Ground-state bootstrap of an anharmonic well in a magnetic field

A spinless particle of unit mass and charge moves in ℝ³, with ħ = 1, in a uniform field B = 3 along z. H = ½(p − A)² + V, with A = ½B(−y, x, 0) and
  V = 0.5(x² − 1)² + 0.5y² + x²y² + 0.25(z − x²)².
Bound the ground energy E₀ on both sides.

Bounds, including those on trial energies, are rounded outwards (lower ones down, upper ones up). Widths, growth factors and percentages come from the printed numbers, and keep two significant digits.

Expanded,
  H = 0.5p_x² + 0.5p_y² + 0.5p_z² − 1.5xp_y + 1.5yp_x + 0.75x⁴ + x²y² − 0.5x²z + 0.125x² + 1.625y² + 0.25z² + 0.5.
Means are averaged over the symmetries (x, y) → (−x, −y); y → −y with complex conjugation. The equations of motion are
  i[H, x] = p_x + 1.5y
  i[H, y] = p_y − 1.5x
  i[H, z] = p_z
  i[H, p_x] = 1.5p_y − 3x³ − 2xy² + xz − 0.25x
  i[H, p_y] = −1.5p_x − 2x²y − 3.25y
  i[H, p_z] = 0.5x² − 0.5z
and stationarity gives
  O = xy: ⟨xp_y⟩ + ⟨yp_x⟩ − 1.5⟨x²⟩ + 1.5⟨y²⟩ = 0
  O = xp_x: ⟨p_x²⟩ + 1.5⟨xp_y⟩ + 1.5⟨yp_x⟩ − 3⟨x⁴⟩ − 2⟨x²y²⟩ + ⟨x²z⟩ − 0.25⟨x²⟩ = 0
  O = yp_y: ⟨p_y²⟩ − 1.5⟨xp_y⟩ − 1.5⟨yp_x⟩ − 2⟨x²y²⟩ − 3.25⟨y²⟩ = 0
  O = zp_z: ⟨p_z²⟩ + 0.5⟨x²z⟩ − 0.5⟨z²⟩ = 0
No operator lowers the ground energy, so ⟨O†[H, O]⟩ ≥ 0:
  O = x − iy: −⟨xp_y⟩ + ⟨yp_x⟩ + 1.5⟨x²⟩ + 1.5⟨y²⟩ + 1 ≥ 0
  O = p_x + ip_y: −1.5⟨p_x²⟩ − 1.5⟨p_y²⟩ + 3⟨x³p_y⟩ − 2⟨x²yp_x⟩ + 2⟨xy²p_y⟩ − ⟨xzp_y⟩ + 0.25⟨xp_y⟩ − 3.25⟨yp_x⟩ + 5.5⟨x²⟩ + ⟨y²⟩ − 0.5⟨z⟩ + 1.75 ≥ 0
  O = p_x − ip_y: 1.5⟨p_x²⟩ + 1.5⟨p_y²⟩ − 3⟨x³p_y⟩ + 2⟨x²yp_x⟩ − 2⟨xy²p_y⟩ + ⟨xzp_y⟩ − 0.25⟨xp_y⟩ + 3.25⟨yp_x⟩ + 5.5⟨x²⟩ + ⟨y²⟩ − 0.5⟨z⟩ + 1.75 ≥ 0
  O = p_x − ix: −⟨p_x²⟩ + 1.5⟨xp_y⟩ − 1.5⟨yp_x⟩ − 3⟨x⁴⟩ − 2⟨x²y²⟩ + ⟨x²z⟩ + 4.25⟨x²⟩ + ⟨y²⟩ − 0.5⟨z⟩ + 0.625 ≥ 0
  O = p_z − iz: −⟨p_z²⟩ + 0.5⟨x²z⟩ − 0.5⟨z²⟩ + 0.75 ≥ 0
Products of x and p are Weyl-ordered.

The lowest Landau level and V ≥ 0 give E₀ ≥ 1.5. With mixed moments, H equals 1.9 + x²y² + Σ v†Gv, where the positive pivots of G's Gaussian elimination show that it is a sum of squares:
  v = (ip_z, z, x², 1), G = [0.5, 0.3515, −0.3515, 0; 0.3515, 0.25, −0.25, 0; −0.3515, −0.25, 0.75, −0.5095; 0, 0, −0.5095, 0.5615], pivots ≈ 0.50, 0.0029, 0.50, 0.042
    v†Gv = 0.5p_z² + 0.75x⁴ − 0.5x²z − 1.019x² + 0.25z² + 0.21
  v = (p_y, ip_x, iy, x), G = [0.5, −0.4646, −0.8796, −0.75; −0.4646, 0.5, 0.75, 0.7304; −0.8796, 0.75, 1.625, 1.286; −0.75, 0.7304, 1.286, 1.144], pivots ≈ 0.50, 0.068, 0.011, 0.0026
    v†Gv = 0.5p_x² + 0.5p_y² − 1.5xp_y + 1.5yp_x + 1.144x² + 1.625y² − 1.61
So E₀ ≥ 1.9.

By themselves, squares O†O with O above weight 2 add nothing, since their leading terms can't cancel. They count in the rows that impose both ⟨O†O⟩ ≥ 0 and ⟨O†[H, O]⟩ ≥ 0. The weights are 1 for x and y and 2 for z and each momentum. The table has the least and greatest ⟨H⟩ that the constraints allow, for all O up to a weight, from exactly checked semidefinite duals. The width between them is relative to E₀ − min V ≈ 2.43.

constraints | free moments | lower | upper | width | seconds
squares only | 15 | 1.94 | none | — | 0.07
both, weight 2 | 12 | 1.94 | 2.833 | 0.37 | 0.1
both, weight 3 | 34 | 2.4277 | 2.488 | 0.025 | 0.3
both, weight 4 | 69 | 2.432071 | 2.43237 | 1.2×10⁻⁴ | 2
both, weight 5 | 146 | 2.43209155 | 2.4320929 | 5.6×10⁻⁷ | 22

A trial state with 24 oscillator states a mode gives E₀ ≤ 2.43209172. With constraints left out at weight 4, each bound's distance from the opposite end of the best interval, [2.43209155, 2.43209172], grows by the factor in brackets:

restriction | lower | upper
momenta appear in no product | 2.378 (×2600) | 2.69 (×930)
no product of two momenta | 2.43187 (×11) | 2.4371 (×18)
no O above weight 2 mixes variables | 2.405 (×1300) | 2.56 (×460)
⟨O†[H, O]⟩ ≥ 0 only to weight 3, stationarity kept | 2.4291 (×140) | 2.486 (×190)
⟨O†O⟩ only to weight 3 | 2.43119 (×44) | 2.4387 (×24)

With ⟨H⟩ at most the trial state's energy, the constraints bound other means, beside uncertified values.

mean of | certified at weight 4 | an optimum with squares only
L = xp_y − yp_x | [0.06406, 0.06482] | 0.87
x² + y² | [0.58583, 0.58629] | 1.20
x² − y² | [0.14200, 0.14287] | 0.83
(x² + y²)² | [0.65098, 0.65174] | not fixed

The trial states (x + iy)ᵐ exp(−(x² + y²)/4v − z²/2.84) have energies
  m = 0: 0.25/v + 24241/28400 + 1.75v + 3.25v² ≤ 2.489 at v = 0.27
  m = 1: 0.5/v − 18359/28400 + 3.5v + 9.75v² ≤ 2.838 at v = 0.25
At B = 0, weight 4 and a trial state put the ground energy in [1.695866, 1.695907], so the diamagnetic shift is in [0.7361845, 0.7362258]. Keeping the zero-field state adds B²⟨x² + y²⟩/8 ≈ 0.928, which is 26% above the shift's upper bound. In other fields, at weight 4:

B | E₀ | ⟨xp_y − yp_x⟩
1.5 | [1.90952, 1.91002] | [0.0154, 0.0164]
4.5 | [3.08677, 3.08727] | [0.2171, 0.2218]
6 | [3.7842, 3.7913] | [0.59, 0.74]